Anticommutation bounds for the Kitaev–Heisenberg model on a 7-site fragment of the face-centred cubic lattice

With Pauli matrices X, Y, Z on 7 sites, H is the sum of
−3XᵢXⱼ + YᵢYⱼ + ZᵢZⱼ on i–j = 1–2, 3–7
XᵢXⱼ − 3YᵢYⱼ + ZᵢZⱼ on i–j = 2–3, 4–5, 6–7
XᵢXⱼ + YᵢYⱼ − 3ZᵢZⱼ on i–j = 4–6, 5–7
Bound its lowest eigenvalue E₀.

Bounds, including those on the stars' eigenvalues, are rounded outwards (lower ones down, upper ones up). Percentages come from the printed bounds.

The 21 terms alone give E₀ ≥ −7×3 − 14×1 = −35. If strings P anticommute in pairs, (Σ cP)² = Σ c². Split H into such groups, and add up their minima:
  −3X₁X₂ − 3Y₂Y₃ ≥ −√18
  Y₁Y₂ + Z₂Z₃ ≥ −√2
  Z₁Z₂ + X₂X₃ ≥ −√2
  −3X₃X₇ − 3Y₆Y₇ − 3Z₅Z₇ ≥ −√27
  Y₃Y₇ + Z₆Z₇ + X₅X₇ ≥ −√3
  Z₃Z₇ + X₆X₇ + Y₅Y₇ ≥ −√3
  X₄X₅ + Y₄Y₆ ≥ −√2
  −3Y₄Y₅ − 3Z₄Z₆ ≥ −√18
  Z₄Z₅ + X₄X₆ ≥ −√2
So E₀ ≥ −2×√18 − 4×√2 − √27 − 2×√3 ≥ −22.803.

Or split H into stars, each with half of each of one site's bonds. Their lowest eigenvalues are at least −1.501 for {1}, −2.373 for {2…6} and −3.062 for {7}, so E₀ ≥ −16.428.

From above, take a stabilizer state with Y₂Y₃ = Y₄Y₅ = Y₆Y₇ = +1 and Y₁Y₂ = Y₃Y₇ = Y₄Y₆ = −1. Then Y₅Y₇ = Y₄Y₅·Y₆Y₇·Y₄Y₆ = −1. The other 14 terms average 0, as each anticommutes with one of these (X₁X₂ with Y₂Y₃, Z₁Z₂ with Y₂Y₃, X₃X₇ with Y₂Y₃, Z₃Z₇ with Y₂Y₃, X₂X₃ with Y₁Y₂, Z₂Z₃ with Y₁Y₂, X₄X₅ with Y₄Y₆, Z₄Z₅ with Y₄Y₆, …). So E₀ ≤ −3×3 − 4×1 = −13.

Diagonalization certifies −15.08097 ≤ E₀ ≤ −15.08096. Relative to that upper bound, the groups are 51% off, the stars 8.9% and the stabilizer state 14%. A moment bound minimizes ⟨H⟩ requiring only ⟨O†O⟩ ≥ 0, for O in the span of 1 and:
  the 21 single Paulis (63 moments after symmetry): no gain over −35
  the 21 terms, knowing only which anticommute (Lovász): E₀ ≥ −22.803, 51% off
  the terms, with their true products (153 moments): E₀ ≥ −15.717, 4.2% off
  + all strings on a site or bond (315 moments): E₀ ≥ −15.446, 2.4% off
  + products of touching terms (780 moments, 0.5 s): E₀ ≥ −15.097, 0.11% off
  + products of any two terms (1359 moments, 3 s): E₀ ≥ −15.08097, <0.001% off

Uncertified means of each type of term:
term | Lovász | last relaxation | a ground state
XX on 1–2, 3–7 | 0.642 | 0.538 | 0.538
YY on 1–2, 3–7 | −0.642 | −0.512 | −0.512
ZZ on 1–2, 3–7 | −0.642 | 0.196 | 0.196
XX on 2–3, 4–5, 6–7 | −0.664 | 0.009 | 0.009
YY on 2–3, 4–5, 6–7 | 0.664 | 0.674 | 0.674
ZZ on 2–3, 4–5, 6–7 | −0.664 | −0.279 | −0.279
XX on 4–6, 5–7 | −0.642 | 0.394 | 0.394
YY on 4–6, 5–7 | −0.642 | −0.714 | −0.714
ZZ on 4–6, 5–7 | 0.642 | 0.617 | 0.617